# A lower bound from local energies: 5 electrons in 4 orbitals of the radical C=[C]C=N

The radical C₃H₄N (SMILES C=[C]C=N, with its heavy atoms numbered from the left). Bond lengths in Å: C2–C3 1.36; C3–N 1.30. We keep 5 electrons in 4 atom-centred combinations of ROHF/6-31G* orbitals of the doublet, and freeze the other 24. They are 1 = sp(N), 2 = p(C3), 3 = p(N), 4 = p(C2). Only the Coulomb integrals (pp|qq) and the larger exchange integrals (pq|pq) are kept, and the mean field of the others is included in h.

H = Σ h_pq E_pq + ½ Σ (pq|rs) (E_pq E_rs − δ_qr E_ps), where E_pq = a†_p↑ a_q↑ + a†_p↓ a_q↓. It is defined by these rounded integrals, in units of 10 millihartree, with h_pq = h_qp and (pq|rs) = (qp|rs) = (rs|pq). Any others are zero.
h11 = −245, h22 = −169, h33 = −224, h44 = −128, h23 = −16, h24 = −16, h34 = 3
(11|11) = 75, (11|22) = 31, (11|33) = 62, (11|44) = 21, (22|22) = 63, (22|33) = 35, (22|44) = 33, (33|33) = 68, (33|44) = 21, (44|44) = 57
(13|13) = 7

Proved bounds are rounded outwards, and the gaps between them come from the printed numbers. Means, estimates and other approximate numbers below are rounded one at a time, so a list of them can miss its exact total in the last digit, and one that shows as zero may just be small. The bounds and gains that are used to compare choices come from unrounded coefficients, so a proof with rounded ones can differ from them. Choices that are combined are tuned again together, so their gains do not simply add.

The aim is to bound the lowest energy E with three up and two down electrons from below, using only a guess at the sizes of the ground state's amplitudes.

## A trial state

For an upper bound use a Gutzwiller state ψ. Start from the determinant with these molecular orbitals, given as unnormalized combinations of orbitals 1 to 4:
two electrons in each of (1, 0, 0, 0) and (0, 8, 10, 7)
one up electron in (0, 2, −9, 10)
Expand it in occupations of the original orbitals, and multiply each term by g_p for every doubly occupied p, with g = (1, 1, 0.4, 0.5).
Let z1 be the number of electrons in orbital 1 minus one, m1 its up electrons minus its down electrons, and so on. Summing exactly over the determinants of ψ gives, after rounding,
⟨z⟩ ≈ (1.00, 0.02, 0.05, −0.07)
⟨z²⟩ ≈ (1.00, 0.36, 0.21, 0.24)
The off-diagonal elements of h contribute −41.7995 to its energy and the rest of H −614.5505, both rounded up, so E ≤ −656.35.

## One square for each pair of determinants

Choose any positive number u_I for each determinant I. If H connects I and J by the element t, take the vector v = u_J |I⟩ ± u_I |J⟩, with the sign of t. The nonnegative operator |t| v v†/(u_I u_J) has that same element, and has |t| u_J/u_I and |t| u_I/u_J on its diagonal. Subtracting one of these for every such pair leaves a diagonal operator, with the values
e_I = H_II − Σ_J |H_IJ| u_J/u_I, summed over J ≠ I.
So E is at least the lowest of these local energies, which is Barta's inequality. The off-diagonal elements of H are the h_pq, for an electron that moves between p and q, and the exchange integrals (pq|pq), for two opposite spins that change places or a pair that moves. Measure the local energies from −626, the lowest H_II, and write a determinant by what each orbital holds.

Taking every u = 1 gives Gershgorin's bound.

The lowest local energies are those of these determinants, and of any with the same sum:
|2↓↑↑⟩: 0 − 4·16 = −64
|2↑↑↓⟩: 0 − 2·16 − 2·3 = −38
|↑↑2↓⟩: 18 − 3·16 − 3 = −33
So E ≥ −626 − 64 = −690. The mean local energy, weighted by u², is about 6.88.
That mean is the energy of u itself when the signs are ignored, so no choice of u can give a bound above it.

## Improving the guess

Raising u for a determinant raises its own local energy and lowers its neighbours'. So u should grow where the local energy is lowest. Take u to be a product of factors g^f, like a Jastrow factor, where each f is a simple function of the occupations. These are the families to try:
- each orbital's charge: z1, z2, z3, z4
- Gutzwiller factors: z1², z2², z3², z4²
- each orbital's spin: m1, m2, m3, m4
- spins across the strong hops: m2 m3, m2 m4
- charges across the strong hops: z2 z3, z2 z4
- both ends of a strong hop charged: z2² z3², z2² z4²
- other pairs of charges: z1 z2, z1 z3, z1 z4, z3 z4
- other coupled spins: m1 m3, m3 m4
A family is promising if it accounts for much of the variation in the local energy. So each round shows the share of its variance, weighted by u², that a least-squares fit gains from the family. But the bound depends only on the lowest local energies, so a family helps only if it tells those determinants from their neighbours. The last column is the lowest local energy with that family added, when all the g are tuned to make it highest (computed, not proved). We take the best by that column, for up to four rounds. After each choice we tune the g with a preference for values near 1, round them, and then adjust them in steps of 0.01 to raise the bound. That preference, as well as the rounding, can leave the bound below the value in the table.

## Round 1

| family | share of the variance | lowest local energy |
| --- | --- | --- |
| each orbital's charge | 72% | −64.0 |
| Gutzwiller factors | 26% | −45.3 |
| each orbital's spin | 1% | −48.4 |
| spins across the strong hops | 12% | −39.4 |
| charges across the strong hops | 38% | −52.0 |
| both ends of a strong hop charged | 10% | −52.0 |
| other pairs of charges | 56% | −64.0 |
| other coupled spins | 1% | −49.3 |

Take spins across the strong hops. Tuning, rounding and adjusting the g gives
u = 0.8^(m2 m3) · 0.77^(m2 m4)

The lowest local energies are those of these determinants, and of any with the same sum, where the ratios are shown rounded:
|2↑↓↑⟩: 0 − 38·1.039 ≈ −39.48
|2↓↑↑⟩: 0 − 64·0.616 ≈ −39.42
|202↑⟩: 21 − 16·1.6234 − 19·1.0000 − 16·0.9625 ≈ −39.37
So E ≥ −626 − 39.49 = −665.49. The mean local energy, weighted by u², is about 1.94.

## Round 2

| family | share of the variance | lowest local energy |
| --- | --- | --- |
| each orbital's charge | 68% | −38.1 |
| Gutzwiller factors | 14% | −37.1 |
| each orbital's spin | 3% | −38.7 |
| charges across the strong hops | 51% | −38.7 |
| both ends of a strong hop charged | 3% | −38.7 |
| other pairs of charges | 53% | −35.6 |
| other coupled spins | 2% | −39.4 |

Take other pairs of charges. Tuning, rounding and adjusting the g gives
u = 0.75^(m2 m3) · 0.75^(m2 m4) · 1.01^(z1 z3) · 1.65^(z3 z4)

The lowest local energies are those of these determinants, and of any with the same sum, where the ratios are shown rounded:
|2↓↑↑⟩: 0 − 32·0.56250 − 16·0.56813 − 16·0.55693 ≈ −36.00
|2↑↓↑⟩: 0 − 16·1.010 − 16·0.990 − 3·0.612 − 3·0.600 ≈ −35.64
|202↑⟩: 21 − 16·1.760 − 19·0.990 − 16·0.606 ≈ −35.67
So E ≥ −626 − 36.01 = −662.01. The mean local energy, weighted by u², is about 3.07.

## Round 3

| family | share of the variance | lowest local energy |
| --- | --- | --- |
| each orbital's charge | 27% | −35.4 |
| Gutzwiller factors | 20% | −32.8 |
| each orbital's spin | 4% | −34.1 |
| charges across the strong hops | 7% | −33.6 |
| both ends of a strong hop charged | 2% | −34.6 |
| other coupled spins | 1% | −34.1 |

Take Gutzwiller factors. Tuning, rounding and adjusting the g gives
u = 0.75^(m2 m3) · 0.74^(m2 m4) · 1.5^(z1 z2) · 1.74^(z1 z3) · 1.36^(z1 z4) · 1.2^(z3 z4) · 1.19^(z2²) · 0.77^(z3²) · 0.79^(z4²)

The lowest local energies are those of these determinants, and of any with the same sum, where the ratios are shown rounded:
|2↓↑↑⟩: 0 − 16·0.58991 − 16·0.57547 − 16·0.47306 − 16·0.43840 ≈ −33.23
|2↑↓↑⟩: 0 − 16·1.0773 − 16·0.8006 − 3·0.6573 − 3·0.4016 ≈ −33.22
|202↑⟩: 21 − 16·1.6952 − 16·0.9283 − 16·0.6102 − 3·0.8019 ≈ −33.14
So E ≥ −626 − 33.23 = −659.23. The mean local energy, weighted by u², is about −9.04.

## Round 4

| family | share of the variance | lowest local energy |
| --- | --- | --- |
| each orbital's charge | 13% | −32.8 |
| each orbital's spin | 1% | −32.8 |
| charges across the strong hops | 13% | −32.8 |
| both ends of a strong hop charged | 3% | −32.8 |
| other coupled spins | 1% | −32.8 |

None of these beats the previous table's best by more than 2 millihartree, so stop.

## Where the slack is

The bound is about 2.88 below the upper bound. In ψ the squares account for 2.63 of that, and local energies above the lowest for 0.25. A perfect u would give about −658.74 (computed, not proved), which is the lowest energy if every off-diagonal element of H is made negative. The rest of the way to E is the price of ignoring the signs, which can't all be favourable around every loop of moves.

## Result

So −659.23 ≤ E ≤ −656.35 is proved for this Hamiltonian. The window is 2.88 wide (about 29 millihartree). Diagonalizing in floating point gives E ≈ −656.45, which isn't part of the proof.

# The same method for 7 electrons in 5 orbitals of SCl at 2.30 Å

SCl, with its nuclei 2.30 Å apart along z. We keep 7 electrons in 5 atom-centred combinations of ROHF/cc-pVDZ orbitals of the doublet, and freeze the other 26. They are 1 = py(Cl), 2 = px(Cl), 3 = p(S→Cl), 4 = p(Cl→S), 5 = py(S). Only the Coulomb integrals (pp|qq) and the larger exchange integrals (pq|pq) are kept, and the mean field of the others is included in h.

H = Σ h_pq E_pq + ½ Σ (pq|rs) (E_pq E_rs − δ_qr E_ps), where E_pq = a†_p↑ a_q↑ + a†_p↓ a_q↓. It is defined by these rounded integrals, in units of 10 millihartree, with h_pq = h_qp and (pq|rs) = (qp|rs) = (rs|pq). Any others are zero.
h11 = −288, h22 = −288, h33 = −223, h44 = −307, h55 = −199, h15 = −4, h34 = −16
(11|11) = 53, (11|22) = 47, (11|33) = 25, (11|44) = 48, (11|55) = 21, (22|22) = 53, (22|33) = 25, (22|44) = 48, (22|55) = 21, (33|33) = 52, (33|44) = 30, (33|55) = 44, (44|44) = 59, (44|55) = 25, (55|55) = 49
(12|12) = 3, (14|14) = 4, (24|24) = 4, (35|35) = 3

The aim is to bound the lowest energy E with four up and three down electrons from below, using only a guess at the sizes of the ground state's amplitudes.

## A trial state

For an upper bound use a Gutzwiller state ψ. Start from the determinant with these molecular orbitals, given as unnormalized combinations of orbitals 1 to 5:
two electrons in each of (5, 0, 0, 0, 1), (0, 1, 0, 0, 0) and (0, 0, 7, 10, 0)
one up electron in (−1, 0, 0, 0, 5)
Expand it in occupations of the original orbitals, and multiply each term by g_p for every doubly occupied p, with g = (1, 1, 0.7, 0.7, 1).
Summing exactly over the determinants of ψ gives, after rounding,
⟨z⟩ ≈ (0.96, 1.00, −0.23, 0.23, 0.04)
⟨z²⟩ ≈ (0.96, 1.00, 0.38, 0.38, 0.04)
The off-diagonal elements of h contribute −30.9696 to its energy and the rest of H −1120.1209, both rounded up, so E ≤ −1151.09.

## One square for each pair of determinants

The off-diagonal elements of H are the h_pq, for an electron that moves between p and q, and the exchange integrals (pq|pq), for two opposite spins that change places or a pair that moves. Measure the local energies from −1132, the lowest H_II, and write a determinant by what each orbital holds.

Taking every u = 1 gives Gershgorin's bound.

The lowest local energies are those of these determinants, and of any with the same sum:
|22↑↓↑⟩: 3 − 2·16 − 4 = −33
|22↓↑↑⟩: 6 − 2·16 − 4 − 3 = −33
|↑2022⟩: 10 − 2·16 − 4 − 3 = −29
So E ≥ −1132 − 33 = −1165. The mean local energy, weighted by u², is about 17.96.

## Improving the guess

Take u to be a product of factors g^f, like a Jastrow factor, where each f is a simple function of the occupations. These are the families to try:
- each orbital's charge: z1, z2, z3, z4, z5
- Gutzwiller factors: z1², z2², z3², z4², z5²
- each orbital's spin: m1, m2, m3, m4, m5
- spins across the strong hops: m3 m4
- charges across the strong hops: z3 z4
- both ends of a strong hop charged: z3² z4²
- other pairs of charges: z1 z2, z1 z3, z1 z4, z2 z4, z3 z5
- other coupled spins: m1 m2, m1 m4, m1 m5, m2 m4, m3 m5
The last column is the lowest local energy with that family added, when all the g are tuned to make it highest (computed, not proved).

## Round 1

| family | share of the variance | lowest local energy |
| --- | --- | --- |
| each orbital's charge | 79% | −30.7 |
| Gutzwiller factors | 41% | −31.1 |
| each orbital's spin | 4% | −30.9 |
| spins across the strong hops | 5% | −31.1 |
| charges across the strong hops | 5% | −31.2 |
| both ends of a strong hop charged | 4% | −31.1 |
| other pairs of charges | 73% | −30.1 |
| other coupled spins | 5% | −33.0 |

Take other pairs of charges. Tuning, rounding and adjusting the g gives
u = 3.56^(z1 z2) · 1.19^(z1 z3) · 1.21^(z2 z4) · 0.86^(z3 z5)

The lowest local energies are those of these determinants, and of any with the same sum, where the ratios are shown rounded:
|22↑↓↑⟩: 3 − 16·1.0168 − 16·0.9835 − 4·0.2809 ≈ −30.13
|22↓↑↑⟩: 6 − 16·1.0168 − 16·0.9835 − 3·1.0000 − 4·0.2809 ≈ −30.13
|20↑22⟩: 45 − 4·12.67 − 16·1.24 − 3·1.46 ≈ −29.90
So E ≥ −1132 − 30.13 = −1162.13. The mean local energy, weighted by u², is about −2.76.

## Round 2

| family | share of the variance | lowest local energy |
| --- | --- | --- |
| each orbital's charge | 31% | −29.6 |
| Gutzwiller factors | 49% | −21.0 |
| each orbital's spin | 13% | −29.3 |
| spins across the strong hops | 21% | −21.5 |
| charges across the strong hops | 1% | −21.7 |
| both ends of a strong hop charged | 1% | −21.5 |
| other coupled spins | 3% | −30.1 |

Take Gutzwiller factors. Tuning, rounding and adjusting the g gives
u = 2.21^(z1 z2) · 1.05^(z1 z3) · 1.03^(z1 z4) · 1.35^(z2 z4) · 0.58^(z3 z5) · 1.2^(z1²) · 0.8^(z3²) · 0.86^(z4²) · 0.78^(z5²)

The lowest local energies are those of these determinants, and of any with the same sum, where the ratios are shown rounded:
|↓2↑2↑⟩: 0 − 16·0.689 − 4·2.131 − 4·0.411 ≈ −21.19
|↑2↑2↓⟩: 3 − 16·0.689 − 4·2.131 − 3·1.000 − 4·0.411 ≈ −21.19
|2202↑⟩: 16 − 32·1.0976 − 4·0.5169 ≈ −21.19
So E ≥ −1132 − 21.2 = −1153.2. The mean local energy, weighted by u², is about −5.87.

## Round 3

| family | share of the variance | lowest local energy |
| --- | --- | --- |
| each orbital's charge | 12% | −20.7 |
| each orbital's spin | 11% | −20.4 |
| spins across the strong hops | 17% | −21.0 |
| charges across the strong hops | 15% | −20.7 |
| both ends of a strong hop charged | 1% | −21.0 |
| other coupled spins | 4% | −21.0 |

Take each orbital's spin. Tuning, rounding and adjusting the g gives
u = 2.02^(z1 z2) · 1.01^(z1 z3) · 0.99^(z1 z4) · 1.36^(z2 z4) · 0.58^(z3 z5) · 0.87^(z1²) · 0.64^(z3²) · 1.09^(z4²) · 0.65^(z5²) · 1.14^(m1) · 0.8^(m3) · 0.77^(m4) · 1.43^(m5)

The lowest local energies are those of these determinants, and of any with the same sum, where the ratios are shown rounded:
|22↑↓↑⟩: 3 − 16·0.90 − 16·0.50 − 4·0.29 ≈ −20.56
|2202↑⟩: 16 − 16·1.117 − 16·1.035 − 4·0.519 ≈ −20.51
|2220↑⟩: 44 − 16·1.9854 − 16·1.8393 − 4·0.4444 − 4·0.2402 − 4·0.1676 ≈ −20.60
So E ≥ −1132 − 20.61 = −1152.61. The mean local energy, weighted by u², is about −7.99.

## Round 4

| family | share of the variance | lowest local energy |
| --- | --- | --- |
| each orbital's charge | 16% | −20.0 |
| spins across the strong hops | 3% | −20.2 |
| charges across the strong hops | 16% | −20.0 |
| both ends of a strong hop charged | 1% | −20.4 |
| other coupled spins | 5% | −20.3 |

Take each orbital's charge. Tuning, rounding and adjusting the g gives
u = 1.59^(z1 z2) · 1.19^(z1 z3) · 0.91^(z1 z4) · 1.09^(z2 z4) · 0.76^(z3 z5) · 0.95^(z1²) · 0.77^(z3²) · 0.9^(z4²) · 0.61^(z5²) · 1.15^(m1) · 0.81^(m3) · 0.78^(m4) · 1.4^(m5) · 1.33^(z1) · 1.35^(z2) · 0.58^(z3) · 0.93^(z4) · 1.02^(z5)

The lowest local energies are those of these determinants, and of any with the same sum, where the ratios are shown rounded:
|↑2↑2↓⟩: 3 − 3·2.987 − 16·0.471 − 4·1.331 − 4·0.374 ≈ −20.32
|22↑↓↑⟩: 3 − 16·0.8919 − 16·0.4993 − 4·0.2544 ≈ −20.28
|2202↑⟩: 16 − 16·1.121 − 16·1.040 − 4·0.438 ≈ −20.33
So E ≥ −1132 − 20.33 = −1152.33. The mean local energy, weighted by u², is about −12.43.

## Where the slack is

The bound is about 1.24 below the upper bound. In ψ the squares account for 0.83 of that, and local energies above the lowest for 0.41. A perfect u would give about −1151.61 (computed, not proved), which is the lowest energy if every off-diagonal element of H is made negative. The rest of the way to E is the price of ignoring the signs, which can't all be favourable around every loop of moves.

## Result

So −1152.33 ≤ E ≤ −1151.09 is proved for this Hamiltonian. The window is 1.24 wide (about 12 millihartree). Diagonalizing in floating point gives E ≈ −1151.60, which isn't part of the proof.